Second-order bounds on the C4–C8 π bond order in benzothiophene

Benzothiophene, C₈H₆S, has the SMILES c1ccc2sccc2c1, whose order numbers its heavy atoms. It is held planar, with these (y, z) in Å: C1 (0.50, −2.00), C2 (−0.90, −1.98), C3 (−1.60, −0.78), C4 (−0.89, 0.42), S5 (−1.50, 2.02), C6 (0.07, 2.69), C7 (1.06, 1.76), C8 (0.53, 0.42), C9 (1.22, −0.81). Hydrogens lie on the outer bisectors, with C–H = 1.09 Å. Ĥ is the Coulomb Hamiltonian of 8 of its 10 valence π electrons (62 electrons in all are frozen) in 8 orbitals: π₂² π₃² π₄² π₅² of Hartree–Fock (RHF) in 6-31G, and the 4 virtual π combinations closest to the STO-3G space. Its rounded integrals define a finite-basis problem, not the continuum one. Energies are in Eh, with totals counted from E(RHF) = −703.791 Eh. The Fock levels are π₂ −0.459, π₃ −0.390 (19% each on C7 and S5), π₄ −0.320 (22% each on C1 and C4), π₅ −0.297, π₆ 0.184 (25% on C6), π₇ 0.227 (29% each on C1 and C4), π₈ 0.313 (33% on C7) and π₉ 0.461 (21% on C8). Percentages are uncertified weights of orbitals on atoms and, below, of vectors in excitations i → a of the RHF determinant (only the largest are listed).

ψ is the lowest of 1764 ¹A′ states (in Cs), and A is the C4–C8 π bond order, ½(u†v + v†u) summed over spin, for their atomic p_x orbitals u and v. Operators are projected on these states. Atomic orbitals are the valence STO-3G functions, projected on all valence π orbitals, inactive ones included, and Löwdin-orthogonalized. Enclose ⟨A⟩ in ψ with a width quadratic in the error of the trial states φ: configuration interaction truncated by excitation rank. A sharp floor under the second level may be used. Bounds are rounded outwards. Widths are taken from the printed bounds; other table entries, intermediate steps and diagnostics use unrounded values.

As exceptions, shares of the width and ratios quoted in the text come from the printed numbers. The bound s on the sine of φ's angle to ψ is rounded up.

The one-electron matrix of A has the rounded eigenvalues −0.499, 0 (×6), 0.303, and the frozen electrons add 0.393. Filling the unrounded ones from either end with 4 pairs gives A₋ = −0.61 ≤ A ≤ A₊ = 1. The second ¹A′ level (28% π₄ → π₆), rounded down, is β = 0.171. A verified Cholesky factorization of Ĥ − β plus a rank-one term proves that only ψ lies below it (this step needs the whole matrix, and is not timed below). Let E and a be the means in φ, r = (Ĥ − E)φ, σ = ‖r‖ and f = (A − a)φ. By Temple and Eckart, the sine of φ's angle to ψ is at most s = σ/√(σ² + (β − E)²).

For x ⊥ φ, subtracting [Ĥ, |x⟩⟨φ| − |φ⟩⟨x|] from A leaves ⟨A⟩ unchanged since ψ is an eigenstate (the hypervirial theorem). In φ, the mean becomes a′ = a − 2⟨r, x⟩ and the spread ρ = ‖f − Kx‖, where K is Ĥ − E projected off φ. Splitting ψ along and across φ then puts ⟨A⟩ between a′ ∓ 2sρ + s²(A∓ − a′ ∓ 2σ‖x‖), and solving Kx ≈ f removes the term linear in s.

CISDTQ5 has E = −0.0717 and σ = 0.01126, so s = 0.01126/√(0.01126² + 0.2427²) ≈ 0.0464. It has a = 0.58663, ‖f‖ = 0.3835 and ⟨r, f⟩ = 2.53×10⁻⁶. On f, K has mean 0.47103 and root mean square 0.52444, so the best multiple is x = (0.47103/0.52444²) f = 1.71 f, with ρ = 0.3835×√(1 − (0.47103/0.52444)²) ≈ 0.169. With x minimizing ρ among m vectors f, Kf, …:
m | ms | ρ | ‖x‖ | a′ | 2sρ | lower | upper
0 | – | 0.383 | 0 | 0.58663 | 0.0355 | 0.548 | 0.624
1 | 9 | 0.169 | 0.657 | 0.58662 | 0.0156 | 0.568 | 0.604
2 | 20 | 0.0797 | 0.909 | 0.58646 | 0.00738 | 0.576 | 0.595
4 | 32 | 0.0309 | 1.02 | 0.58660 | 0.00286 | 0.5811 | 0.5904
8 | 46 | 0.00483 | 1.05 | 0.58659 | 0.000448 | 0.5835 | 0.5880
16 | 69 | 5.29×10⁻⁵ | 1.05 | 0.58659 | 4.90×10⁻⁶ | 0.5839 | 0.5876

At m = 16 the bounds are 0.58659 − 4.90×10⁻⁶ − 0.00215×(1.197 + 0.024) and 0.58659 + 4.90×10⁻⁶ + 0.00215×(0.413 + 0.024). The two terms in ρ are then 0.26% of the width, against 93% at m = 0. The last x is 18% π₃ → π₇, 14% π₃ → π₆ and 14% π₄ → π₇, and its largest contributions to a′ − a are −1.0×10⁻⁵ (π₃² π₄² π₅² → π₆² π₇² π₈²), −5.0×10⁻⁶ (π₂² π₄² π₅² → π₆² π₇² π₈²) and −4.3×10⁻⁶ (π₂ π₃ π₄² π₅² → π₆² π₇² π₈²).

Diagonalization gives 0.586576, from which these errors are counted. Each row uses the first m within 15% of its best width (before clipping to A's range), and the last column divides its width by 0.0133, the distance from RHF's 0.5999 to the uncertified true 0.5866 (A₋ or A₊ marks a bound no better than that):
φ | dimension | σ | s | error of a | of the last a′ | width at m = 0 | m used | lower | upper | relative width
RHF | 1 | 0.237 | 0.812 | 0.013 | 0.017 | 1.6 | 1 | A₋ | A₊ | 120
CISD | 153 | 0.0819 | 0.326 | 0.0031 | 0.0013 | 0.67 | 8 | 0.43 | 0.66 | 17
CISDT | 569 | 0.0735 | 0.295 | 0.0021 | 0.00082 | 0.59 | 8 | 0.46 | 0.64 | 14
CISDTQ | 1195 | 0.0146 | 0.0602 | 8.0×10⁻⁵ | 2.0×10⁻⁵ | 0.099 | 16 | 0.5821 | 0.5883 | 0.47
CISDTQ5 | 1611 | 0.0113 | 0.0464 | 5.1×10⁻⁵ | 1.0×10⁻⁵ | 0.076 | 16 | 0.5839 | 0.5876 | 0.28
CISDTQ56 | 1747 | 0.000823 | 0.00339 | 1.8×10⁻⁸ | 4.1×10⁻⁸ | 0.0053 | 16 | 0.586562 | 0.586582 | 0.0015

From CISD to CISDTQ56, s falls 96-fold, the plain width 130-fold and the corrected one 12000-fold. The RHF value, 0.59989995, is first excluded by CISDTQ, and CISDTQ56 proves that correlation in this space lowers ⟨A⟩ by 0.013317 to 0.013338. Of the uncertified shift, −0.0133, changes of occupation (chiefly π₄ −0.058, π₅ −0.067, π₆ +0.075, π₇ +0.063 and π₈ +0.043) supply −0.0202. The other 0.0069 is off-diagonal, A_pq times the density matrix, with its largest terms from π₇–π₉ (2×0.149×0.00659 ≈ 0.0020), π₆–π₇ (2×0.114×0.00491 ≈ 0.0011) and π₆–π₉ (2×0.113×0.00432 ≈ 0.00098).